Ground-state bootstrap of three coupled Kerr oscillators with one-photon driving

Bosonic modes a, b and c have, with no cut-off on the number of quanta,
  H = a†²a² + 2a†a + 3(a† + a) + b†²b² + 2b†b + 3(b† + b) + c†²c² + 2c†c + 3(c† + c) − 2(a†b + b†a) − 2(b†c + c†b) − 2(a†c + c†a).
Bound its lowest eigenvalue E₀ on both sides.

Bounds, including derived ones, are rounded outwards (lower ones down, upper ones up). Widths and growth factors come from the printed numbers, and keep two significant digits.

Means are taken in a ground state, averaged over (b, c) → (c, b), (a, b) → (b, a) and complex conjugation, so they are real. The equations of motion are
  [a, H] = 2a†a² + 2a − 2b − 2c + 3
  [b, H] = 2b†b² − 2a + 2b − 2c + 3
  [c, H] = 2c†c² − 2a − 2b + 2c + 3
Stationarity, ⟨[O, H]⟩ = 0, gives
  O = a: 2⟨a†a²⟩ + 2⟨a⟩ − 2⟨b⟩ − 2⟨c⟩ + 3 = 0
  O = a²: 4⟨a†a³⟩ + 6⟨a²⟩ − 4⟨ab⟩ − 4⟨ac⟩ + 6⟨a⟩ = 0
  O = ab: 2⟨a†a²b⟩ + 2⟨b†ab²⟩ − 2⟨a²⟩ + 4⟨ab⟩ − 2⟨ac⟩ − 2⟨b²⟩ − 2⟨bc⟩ + 3⟨a⟩ + 3⟨b⟩ = 0
  O = b: 2⟨b†b²⟩ − 2⟨a⟩ + 2⟨b⟩ − 2⟨c⟩ + 3 = 0
  O = c: 2⟨c†c²⟩ − 2⟨a⟩ − 2⟨b⟩ + 2⟨c⟩ + 3 = 0
No operator lowers the ground energy, so ⟨O†[H, O]⟩ ≥ 0:
  O = a: −2⟨a†²a²⟩ − 2⟨a†a⟩ + 2⟨b†a⟩ + 2⟨c†a⟩ − 3⟨a⟩ ≥ 0
  O = a†: 2⟨a†²a²⟩ + 6⟨a†a⟩ − 2⟨b†a⟩ − 2⟨c†a⟩ + 3⟨a⟩ + 2 ≥ 0
  O = a†a: 2⟨b†a⟩ + 2⟨c†a⟩ − 3⟨a⟩ ≥ 0
  O = a†b: 2⟨a†²b†a²b⟩ − 2⟨a†b†²ab²⟩ + 2⟨a†b†a²⟩ + 4⟨a†b†ab⟩ + 2⟨a†c†ab⟩ − 2⟨b†²ab⟩ − 2⟨b†c†ab⟩ − 2⟨b†²b²⟩ − 3⟨a†ab⟩ + 3⟨b†ab⟩ + 2⟨b†a⟩ + 2⟨c†b⟩ − 3⟨b⟩ ≥ 0

By themselves, squares O†O with O above degree 2 add nothing, since their leading terms can't cancel. They count in the rows that impose both ⟨O†O⟩ ≥ 0 and ⟨O†[H, O]⟩ ≥ 0. The table has the least and greatest ⟨H⟩ that the constraints allow, for all O up to a degree, from exactly checked semidefinite duals. The width between them is relative to 1.55, the best upper bound's gain over the best coherent state, whose energy is about −25.465.

constraints | free moments | lower | upper | width | seconds
squares only | 28 | −27.0145 | none | — | 0.07
both, degree 2 | 44 | −27.0145 | −26.79 | 0.14 | 0.2
both, degree 3 | 155 | −27.01328572 | −27.0132780 | 5.0×10⁻⁶ | 9

A trial state with 18 oscillator states a mode gives E₀ ≤ −27.01328540. With constraints left out at degree 3, each bound's distance from the opposite end of the best interval, [−27.01328572, −27.01328540], grows by the factor in brackets:

restriction | lower | upper
O above degree 2 only annihilates | −27.01408 (×2500) | −26.999 (×1900)
O above degree 2 has at most one creation operator | −27.01347 (×580) | −27.0113 (×260)
no O above degree 2 mixes modes | −27.013366 (×250) | −27.0113 (×260)
⟨O†[H, O]⟩ ≥ 0 only to degree 2, stationarity kept | −27.013307 (×68) | −27.01281 (×62)
⟨O†O⟩ only to degree 2 | −27.01381 (×1600) | −27.0077 (×720)

With ⟨H⟩ at most the trial state's energy, the constraints bound other means, beside uncertified values.

mean of | certified at degree 3 | an optimum with squares only
a†a | [2.22366, 2.22367] | 2.22
a†²a² | [4.07831, 4.07832] | 4.08
a† + a | [−2.92495, −2.92494] | −2.92
a†² + a² | [3.75969, 3.75970] | 3.76
a†b + b†a | [4.37762, 4.37763] | 4.38
a†b† + ab | [4.10162, 4.10163] | 4.10
a†b†ab | [4.74859, 4.74860] | 4.75

The best coherent state, rounded to a = −1.4, b = −1.4 and c = −1.4, gives E₀ ≤ −25.435. The ratio ⟨a†²a²⟩/⟨a†a⟩² is in [0.8247, 0.8248], so the number distribution is narrower than Poisson's. The variance of a + a† is in [0.6516, 0.6518], below the vacuum's 1. The covariance of a†a and b†b is negative, in [−0.19612, −0.19606].